BH₂⁶⁺ as a scalene triangle: a two-sided bound from Temple's inequality, with the next level bounded by Sturmians

An electron moves around these fixed nuclei, with positions (x, y, z) in bohr:
  1: charge 5 at (0, 0, 0)
  2: charge 1 at (−0.22, −0.22, 0)
  3: charge 1 at (0.13, −0.26, 0)
E is the ground-state energy. In atomic units, without the constant repulsion between the nuclei, H = −∇²/2 + V, where V is the sum over the nuclei of −(charge)/(distance from the nucleus). Write Δ for ∇².
A variational calculation with many Gaussians gives E ≈ −18.643 (computed). It guides the search, but the proof does not rely on it. The task is to bound E from both sides, without a basis set. Proved bounds are rounded outwards at each step, and the window comes from the printed bounds.

Let E₁ be the next level among states that are even in z, as the lowest one is. On these states (H − E)(H − E₁) ≥ 0, as no level lies between. For a trial state with mean ⟨H⟩ < E₁ and variance σ² = ⟨H²⟩ − ⟨H⟩², that gives
  ⟨H⟩ − σ²/(E₁ − ⟨H⟩) ≤ E ≤ ⟨H⟩ (Temple's inequality).
E₁ may be replaced by a proved lower bound that is still above ⟨H⟩, but not by a variational estimate, which is too high. So first bound E₁ from below.

Let T = (k² − ∇²)/2. By the Birman–Schwinger principle, H has as many levels below −k²/2 as −kT⁻¹V has eigenvalues above k. For one nucleus of charge Z, that operator's eigenvalues are Z/n, and its eigenfunctions are the Sturmians of shell n, which are hydrogen-like orbitals that all have the exponent k. Keep the shells n ≤ N on each nucleus, and raise its other eigenvalues to Z/(N + 1). In the inner product ⟨f|T|g⟩, that gives
  −kT⁻¹V ≤ C + F,
where the number C is the sum of Z/(N + 1) over the nuclei, and F is the sum of Z(1/n − 1/(N + 1)) times the projection on each shell that is kept. F has finite rank, so its eigenvalues are those of a small matrix of the Sturmians' overlaps. These are polynomials times exponentials, such as (1 + kR) exp(−kR) for two 1s Sturmians a distance R apart. If C plus F's second largest eigenvalue on these states is at most k, then E₁ ≥ −k²/2. Each step tries one more shell on each group of nuclei, up to N = 3, and keeps the best if it gains enough. Here are the smallest such k, rounded up, as shells are added, where N is listed for the groups of nuclei {1}, {2} and {3}:
  N | size of the matrix | C | k | F's two largest eigenvalues | −k²/2, rounded down
  1, 1, 1 | 3 | 3.500 | 3.79 | 3.027, 0.281 | −7.2
One more step, not shown, raises the bound by less than 5% of its distance from the computed E, so it is not kept. At k = 3.79, the condition was verified in interval arithmetic, which proves E₁ ≥ −7.2.

Terms that are alike share a coefficient, and are written as sums:
  Σ is over all the nuclei
  Σ_A is over nucleus 1
  Σ_B is over nucleus 2
  Σ_C is over nucleus 3
  Σ_K is over the pair (1, 2), 0.31 apart
  Σ_L is over the pair (1, 3), 0.29 apart
  Σ_M is over the pair (2, 3), 0.35 apart
Inside a sum, a is the electron's distance from the first nucleus and b from the second. So |∇a| = 1 and Δa = 2/a, and c = ∇a·∇b is the cosine of the angle between the directions to the two nuclei. Also r² = x² + y² + z².

Now take ψ = P, with P a combination of Slater-like functions, so that Hψ = VP − ΔP/2. The variance is the mean square of Hψ/ψ − ⟨H⟩, the deviation of the local energy. The tables of regions show where that is large, but do not steer the search. Each round scans a fixed list of functions, with exponents and constants sized from the variational calculation, skipping any that are nearly combinations of those in use. Of the candidates that do not raise ⟨H⟩ too far, it keeps the one that gives the least σ². The others shown are sampled afterwards, favouring a low σ² or ⟨H⟩ but leaving out near-ties with the one kept. These rounds are only computed, and the last state is then treated rigorously.

Using the computed E, draw an exponent at random near 0.9√(−2E), and round it. Start with equal orbitals on all the nuclei, P = Σ(exp(−5.3a)).
Then ⟨H⟩ ≈ −16.0 and σ² ≈ 160. Temple's correction is about 160/8.8 ≈ 18.

Round 1. The variance comes from these regions:
  region | probability | share of σ² | mean deviation there
  within 0.1 of nucleus 1 | 3% | 16% | −24
  within 0.1 of nucleus 2 | 3% | 34% | 29
  within 0.1 of nucleus 3 | 3% | 32% | 28
  in between | 84% | 18% | −1
  over 0.5 from every nucleus | 7% | under 0.5% | within ±0.05
Some of the candidates have these Laplacians:
  f = Σ_L(exp(−5.3a)/(1 + b)), Δf = Σ_L((−10.6/(a(1 + b)) + 28.09/(1 + b) − 2/(b(1 + b)²) + 10.6c/(1 + b)² + 2/(1 + b)³) exp(−5.3a)).
  f = Σ_K(exp(−2.65a − 5.3b)), Δf = Σ_K((−5.3/a − 10.6/b + 7.0225(5 + 4c)) exp(−2.65a − 5.3b)).
  f = z² exp(−5.3√(0.2 + r²))/(0.2 + r²), Δf = (2/(0.2 + r²) − 37.1z²/((0.2 + r²)√(0.2 + r²)) − 14z²/(0.2 + r²)² + 28.09r²z²/(0.2 + r²)² + 26.5r²z²/((0.2 + r²)²√(0.2 + r²)) + 8r²z²/(0.2 + r²)³) exp(−5.3√(0.2 + r²)).
  f = Σ_M(ab exp(−2.65a − 2.65b)), Δf = Σ_M((2a/b + 2b/a − 5.3a(2 + c) − 5.3b(2 + c) + 2c + 14.045ab(1 + c)) exp(−2.65a − 2.65b)).
With the coefficients that minimize σ² for each of the 90 candidates, the results include:
  function | its coefficient | ⟨H⟩ | σ²
  Σ_L(exp(−5.3a)/(1 + b)) | 21 | −18.58 | 4.52
  Σ_K(exp(−2.65a − 5.3b)) | −0.96 | −15.97 | 143
  z² exp(−5.3√(0.2 + r²))/(0.2 + r²) | 19 | −15.06 | 133
  Σ_M(ab exp(−2.65a − 2.65b)) | 22 | −13.83 | 55.8
Keep Σ_L(exp(−5.3a)/(1 + b)). Rounded, P = Σ(exp(−5.3a)) + 20 Σ_L(exp(−5.3a)/(1 + b)).
Then ⟨H⟩ ≈ −18.58 and σ² ≈ 4.5. Temple's correction is about 4.5/11 ≈ 0.41.

Round 2. The variance comes from these regions:
  region | probability | share of σ² | mean deviation there
  within 0.1 of nucleus 1 | 9% | 23% | 2.0
  within 0.1 of nucleus 2 | 1% | 3% | −1.9
  within 0.1 of nucleus 3 | 2% | 34% | 7
  in between | 83% | 40% | −0.4
  over 0.5 from every nucleus | 5% | under 0.5% | 0.3
Some of the candidates have these Laplacians:
  f = Σ_C(a exp(−15a)), Δf = Σ_C((2/a − 60 + 225a) exp(−15a)).
  f = Σ_L((a² − b²) exp(−10a)), Δf = Σ_L((−60a + 20b²/a + 100a² − 100b² + 40bc) exp(−10a)).
  f = Σ_K(exp(−4.24a − 1.06b)), Δf = Σ_K((−8.48/a − 2.12/b + 1.1236(17 + 8c)) exp(−4.24a − 1.06b)).
  f = Σ_L(ab exp(−5a − 5b)), Δf = Σ_L((2a/b + 2b/a − 10a(2 + c) − 10b(2 + c) + 2c + 50ab(1 + c)) exp(−5a − 5b)).
  f = Σ_M((a + b) exp(−2.65a − 2.65b)), Δf = Σ_M((2/a − 5.3(a + b)/a + 2/b − 5.3(a + b)/b − 10.6(1 + c) + 14.045(1 + c)(a + b)) exp(−2.65a − 2.65b)).
With the coefficients that minimize σ² for each of the 89 candidates, the results include:
  function | its coefficient | ⟨H⟩ | σ²
  Σ_C(a exp(−15a)) | 2.9 | −18.573 | 4.32
  Σ_M(ab exp(−2.65a − 2.65b)) | 6.8 | −18.553 | 3.81
  Σ_L((a² − b²) exp(−10a)) | no gain (meaning under about 1%)
  Σ_K(exp(−4.24a − 1.06b)) | 14 | −18.631 | 0.671
  Σ_L(ab exp(−5a − 5b)) | 62 | −18.585 | 2.11
  Σ_M((a + b) exp(−2.65a − 2.65b)) | 3.8 | −18.558 | 3.40
Keep Σ_K(exp(−4.24a − 1.06b)). Rounded, P = Σ(exp(−5.3a)) + 30 Σ_L(exp(−5.3a)/(1 + b)) + 14 Σ_K(exp(−4.24a − 1.06b)).
Then ⟨H⟩ ≈ −18.631 and σ² ≈ 0.68. Temple's correction is about 0.68/11 ≈ 0.062.

Round 3. The variance comes from these regions:
  region | probability | share of σ² | mean deviation there
  within 0.1 of nucleus 1 | 9% | 33% | −0.2
  within 0.1 of nucleus 2 | 1% | 2% | −1.1
  within 0.1 of nucleus 3 | 1% | 5% | 0.7
  in between | 84% | 49% | within ±0.05
  over 0.5 from every nucleus | 5% | 11% | 1.1
Some of the candidates have these Laplacians:
  f = Σ_L(exp(−5a − 5b)), Δf = Σ_L((−10/a − 10/b + 50 + 50c) exp(−5a − 5b)).
  f = Σ_M((b² − a²) exp(−10b)), Δf = Σ_M((20a²/b − 60b − 100a² + 40ac + 100b²) exp(−10b)).
  f = Σ_B(a exp(−10a)), Δf = Σ_B((2/a − 40 + 100a) exp(−10a)).
  f = Σ_A(a² exp(−5.3a)), Δf = Σ_A((6 − 31.8a + 28.09a²) exp(−5.3a)).
  f = Σ_L(exp(−5.3a − 2.65b)), Δf = Σ_L((−10.6/a − 5.3/b + 7.0225(5 + 4c)) exp(−5.3a − 2.65b)).
  f = Σ_C(a exp(−10a)), Δf = Σ_C((2/a − 40 + 100a) exp(−10a)).
With the coefficients that minimize σ² for each of the 88 candidates, the results include:
  function | its coefficient | ⟨H⟩ | σ²
  Σ_L(exp(−5a − 5b)) | −2.7 | −18.632 | 0.401
  Σ_M((b² − a²) exp(−10b)) | 0.93 | −18.631 | 0.661
  Σ_B(a exp(−10a)) | no gain
  Σ_L((a² − b²) exp(−10a)) | −11 | −18.631 | 0.296
  Σ_A(a² exp(−5.3a)) | −5.6 | −18.638 | 0.584
  Σ_L(exp(−5.3a − 2.65b)) | −5.0 | −18.628 | 0.392
  Σ_C(a exp(−10a)) | 1.3 | −18.631 | 0.659
Keep Σ_L((a² − b²) exp(−10a)). Rounded, P = Σ(exp(−5.3a)) + 26 Σ_L(exp(−5.3a)/(1 + b)) + 15 Σ_K(exp(−4.24a − 1.06b)) − 10 Σ_L((a² − b²) exp(−10a)).
Then ⟨H⟩ ≈ −18.632 and σ² ≈ 0.30. Temple's correction is about 0.30/11 ≈ 0.027.

Round 4. The variance comes from these regions:
  region | probability | share of σ² | mean deviation there
  within 0.1 of nucleus 1 | 9% | 10% | 0.1
  within 0.1 of nucleus 2 | 1% | 1% | −0.3
  within 0.1 of nucleus 3 | 1% | 5% | 0.1
  in between | 84% | 56% | −0.08
  over 0.5 from every nucleus | 5% | 28% | 1.2
Some of the candidates have these Laplacians:
  f = Σ_M((a² − b²) exp(−10a)), Δf = Σ_M((−60a + 20b²/a + 100a² − 100b² + 40bc) exp(−10a)).
  f = Σ_A(a³ exp(−5.3a)), Δf = Σ_A((12a − 42.4a² + 28.09a³) exp(−5.3a)).
  f = Σ_L(exp(−2.65a − 2.65b)), Δf = Σ_L((−5.3/a − 5.3/b + 14.045(1 + c)) exp(−2.65a − 2.65b)).
  f = Σ_C(exp(−10a)), Δf = Σ_C((100 − 20/a) exp(−10a)).
  f = Σ_L(exp(−7.5a − 7.5b)), Δf = Σ_L((−15/a − 15/b + 112.5(1 + c)) exp(−7.5a − 7.5b)).
  f = Σ_M(a² exp(−5.3b)), Δf = Σ_M((6 − 10.6a²/b + 28.09a² − 21.2ac) exp(−5.3b)).
With the coefficients that minimize σ² for each of the 87 candidates, the results include:
  function | its coefficient | ⟨H⟩ | σ²
  Σ_M((a² − b²) exp(−10a)) | 0.57 | −18.631 | 0.291
  Σ_A(a³ exp(−5.3a)) | −7.9 | −18.638 | 0.186
  Σ_L(exp(−2.65a − 2.65b)) | 0.42 | −18.631 | 0.292
  Σ_C(exp(−10a)) | −0.095 | −18.631 | 0.291
  Σ_A(a² exp(−5.3a)) | −6.0 | −18.638 | 0.193
  Σ_L(exp(−7.5a − 7.5b)) | −2.9 | −18.634 | 0.196
  Σ_M(a² exp(−5.3b)) | −1.1 | −18.632 | 0.275
Keep Σ_A(a³ exp(−5.3a)). Rounded, P = Σ(exp(−5.3a)) + 25 Σ_L(exp(−5.3a)/(1 + b)) + 16 Σ_K(exp(−4.24a − 1.06b)) − 12 Σ_L((a² − b²) exp(−10a)) − 8 Σ_A(a³ exp(−5.3a)).
Then ⟨H⟩ ≈ −18.638 and σ² ≈ 0.19. Temple's correction is about 0.19/11 ≈ 0.017.

Round 5. The variance comes from these regions:
  region | probability | share of σ² | mean deviation there
  within 0.1 of nucleus 1 | 9% | 13% | 0.1
  within 0.1 of nucleus 2 | 1% | 3% | 0.2
  within 0.1 of nucleus 3 | 1% | 6% | within ±0.05
  in between | 84% | 67% | −0.02
  over 0.5 from every nucleus | 5% | 11% | 0.3
Some of the candidates have these Laplacians:
  f = Σ_L(exp(−5.3b)/(1 + a)), Δf = Σ_L((−10.6/(b(1 + a)) + 28.09/(1 + a) − 2/(a(1 + a)²) + 10.6c/(1 + a)² + 2/(1 + a)³) exp(−5.3b)).
  f = Σ_K(exp(−7.5a − 7.5b)), Δf = Σ_K((−15/a − 15/b + 112.5(1 + c)) exp(−7.5a − 7.5b)).
  f = z² exp(−10√(0.2 + r²)), Δf = (2 + 100r²z²/(0.2 + r²) + 10r²z²/((0.2 + r²)√(0.2 + r²)) − 70z²/√(0.2 + r²)) exp(−10√(0.2 + r²)).
With the coefficients that minimize σ² for each of the 86 candidates, the results include:
  function | its coefficient | ⟨H⟩ | σ²
  Σ_L(exp(−5.3b)/(1 + a)) | no gain
  Σ_L(exp(−7.5a − 7.5b)) | −2.7 | −18.6406 | 0.100
  Σ_K(exp(−7.5a − 7.5b)) | −1.1 | −18.6381 | 0.171
  Σ_L(ab exp(−5a − 5b)) | 28 | −18.6405 | 0.124
  z² exp(−10√(0.2 + r²)) | no gain
Keep Σ_L(exp(−7.5a − 7.5b)). Rounded, P = Σ(exp(−5.3a)) + 23 Σ_L(exp(−5.3a)/(1 + b)) + 11 Σ_K(exp(−4.24a − 1.06b)) − 7.3 Σ_L((a² − b²) exp(−10a)) − 6 Σ_A(a³ exp(−5.3a)) − 2.7 Σ_L(exp(−7.5a − 7.5b)).
Then ⟨H⟩ ≈ −18.6404 and σ² ≈ 0.10. Temple's correction is about 0.10/11 ≈ 0.0091.
One more round finds a smaller σ², but it is below the search's preset floor on σ², so that state is not kept, and the search stops.

For the last state kept, integration with interval arithmetic on boxes, with separate bounds at the nuclei and far away, gives −18.64117 ≤ ⟨H⟩ ≤ −18.63969 and σ² ≤ 0.103. Temple's correction is at most 0.103/11.4 ≤ 0.00904, which proves −18.65021 ≤ E ≤ −18.63969, a window of 0.011.